Six strictly correlated electrons in a power-law dot with a dome-shaped core

In the continuous plane, six electrons have a density ρ that is the sum of a part ∝ (1 − r²/4)^(3/2) for r < 2, holding 3, and a part ∝ (1 + r²/16)⁻⁴, holding 3. Pairs at distance d repel with w = 1/d. V is the least mean repulsion of any plan, a joint distribution of the 6 positions with density ρ.

Bounds on V and on integrals are rounded outwards (lower ones down, upper ones up), and percentages come from the printed numbers unless stated otherwise. The tangent's constant term is rounded down.

For a closed-form bound, project each position stereographically to a unit vector X in three dimensions, with r = 1.2 on the equator. Then 1/d = cc′/|X − X′| for c² = 2.4/(1.44 + r²). By its tangent in |X − X′|² near 1.55², 1/|X − X′| is at least 0.6991 + 0.2685 X·X′. The pair sums are squares of Σc and ΣcX less self-terms, and a mean square is at least the squared mean. With ∫ρc ≥ 5.065, ∫ρc² ≤ 4.725 and |∫ρcX| ≥ 0.56, this gives V ≥ ½[0.6991(5.065² − 4.725) + 0.2685(0.56² − 4.725)] ≥ 6.72.

Upper bounds. The mean number N(r) within r is 1, 2, … at r = 0.666, 0.989, 1.29, 1.67, 2.66. Cut ρ into 2400 thin annuli of equal weight, deal them into 400 equally likely configurations, optimize each one's angles and rotate it at random. Placing electrons at N(r) = t, 1 + t, 2 + t, … for 0 < t < 1 gives V ≤ 7.0360, the zigzag t, 2 − t, 2 + t, 4 − t, 4 + t, … gives 6.9609, and annealing the deal gives 6.9482 (5 s).

Lower bounds. Suppose w ≥ g = u(r) + u(r′) + Σ_{l≤L} K_l(r, r′) cos lθ at all radii and mutual angles θ, where each kernel K_l is positive semidefinite. Summed over all pairs and self-pairs, its term is a sum of squared multipole moments, which average at least those of ρ (zero for l > 0). So V ≥ 5∫ρu + ½∬ρρK₀ − ½Σ∫ρK_l(r, r). A semidefinite program finds g in 18 radial splines, and interval arithmetic checks it everywhere, lowering it slightly where needed. Gaps to the best plan are relative to its repulsion:
L | unknowns | V ≥ | gap | time | g at r = r′ = 1.3
0 | 171 | 5.6359 | 19% | 5 s | 0.385
1 | 342 | 6.7374 | 3.0% | 8 s | 0.535 + 0.193 cos θ
2 | 513 | 6.9327 | 0.22% | 11 s | 0.609 + 0.290 cos θ + 0.066 cos 2θ
3 | 684 | 6.9391 | 0.13% | 14 s | 0.633 + 0.324 cos θ + 0.090 cos 2θ + 0.015 cos 3θ
4 | 855 | 6.9393 | 0.13% | 14 s | 0.634 + 0.324 cos θ + 0.090 cos 2θ + 0.015 cos 3θ
Terms of g under 0.0005 in size are left out.

So 6.9393 ≤ V ≤ 6.9482. What follows is uncertified. In the best plan, multipole fluctuations account for 4% of the unrounded gap (l = 1), 2% (l = 2), 5% (l = 3) and 2% (l = 4). The rest is any other l, w − g on the plan's pairs, and discretization.

The bound's derivative approximates the Kantorovich potential v = δV/δρ; a trap −v would balance the repulsion. The last three columns are averages over the best plan, for an electron at r and for the count within r:
r | N(r) | ρ | v − v(4.8) | r² × outward force | distance to nearest neighbour | count's variance
0.29 | 0.20 | 0.75 | 2.88 | 0.04 | 1.3 | 0.16
0.51 | 0.61 | 0.71 | 2.73 | 0.21 | 1.3 | 0.24
0.71 | 1.12 | 0.65 | 2.54 | 0.51 | 1.3 | 0.11
0.89 | 1.68 | 0.58 | 2.35 | 0.90 | 1.3 | 0.33
1 | 2.04 | 0.53 | 2.22 | 1.16 | 1.3 | 0.46
1.2 | 2.70 | 0.43 | 1.99 | 1.66 | 1.3 | 0.27
1.4 | 3.32 | 0.33 | 1.76 | 2.16 | 1.4 | 0.24
1.6 | 3.84 | 0.23 | 1.55 | 2.60 | 1.5 | 0.41
1.9 | 4.36 | 0.098 | 1.26 | 3.14 | 1.6 | 0.25
2.5 | 4.88 | 0.048 | 0.832 | 3.85 | 2.0 | 0.10
3.4 | 5.41 | 0.020 | 0.395 | 4.43 | 2.7 | 0.24
4.8 | 5.79 | 0.0051 | 0 | 4.81 | 4.0 | 0.16

How closely the rounded series for g follow w at r = r′ = 1.3:
θ | w | L = 1 | L = 2 | L = 4
15° | 2.947 | 0.721 | 0.946 | 1.036
30° | 1.486 | 0.702 | 0.893 | 0.960
45° | 1.005 | 0.671 | 0.814 | 0.852
60° | 0.769 | 0.632 | 0.721 | 0.736
75° | 0.632 | 0.585 | 0.627 | 0.629
90° | 0.544 | 0.535 | 0.543 | 0.544
105° | 0.485 | 0.485 | 0.477 | 0.483
120° | 0.444 | 0.439 | 0.431 | 0.442
150° | 0.398 | 0.368 | 0.391 | 0.398
180° | 0.385 | 0.342 | 0.385 | 0.385

Each program's dual is a relaxed pair distribution. In any plan 6 + 2⟨Σ_{i<j} cos lθ⟩ is a mean square, but these distributions need to keep it nonnegative only for l ≤ L:
l | L = 1 | L = 2 | L = 4 | plan
1 | 0.5 | 0.2 | 0.1 | 0.008
2 | −17 | 2.0 | 2.5 | 2.8
3 | 20 | −4 | 0.3 | 0.04
4 | 18 | 21 | 17 | 17
5 | −9 | 0.8 | 3 | 0.1
6 | 5 | 11 | 7 | 8

Some of the plan's configurations, as radii and angles from the outermost, with their repulsion before rounding:
5.8 at 0°, 1.6 at 154°, 1.4 at 247°, 1.2 at 65°, 1.1 at 335°, 0.20 at 178°: repulsion 6.74
4.3 at 0°, 1.9 at 176°, 1.3 at 268°, 1.3 at 85°, 0.89 at 356°, 0.36 at 180°: repulsion 6.92
3.6 at 0°, 2.0 at 139°, 1.6 at 243°, 1.0 at 59°, 0.87 at 323°, 0.46 at 179°: repulsion 7.03
3.1 at 0°, 2.1 at 135°, 1.7 at 243°, 0.95 at 60°, 0.80 at 319°, 0.55 at 178°: repulsion 7.08
2.8 at 0°, 2.3 at 131°, 1.8 at 243°, 0.89 at 61°, 0.76 at 315°, 0.63 at 177°: repulsion 7.12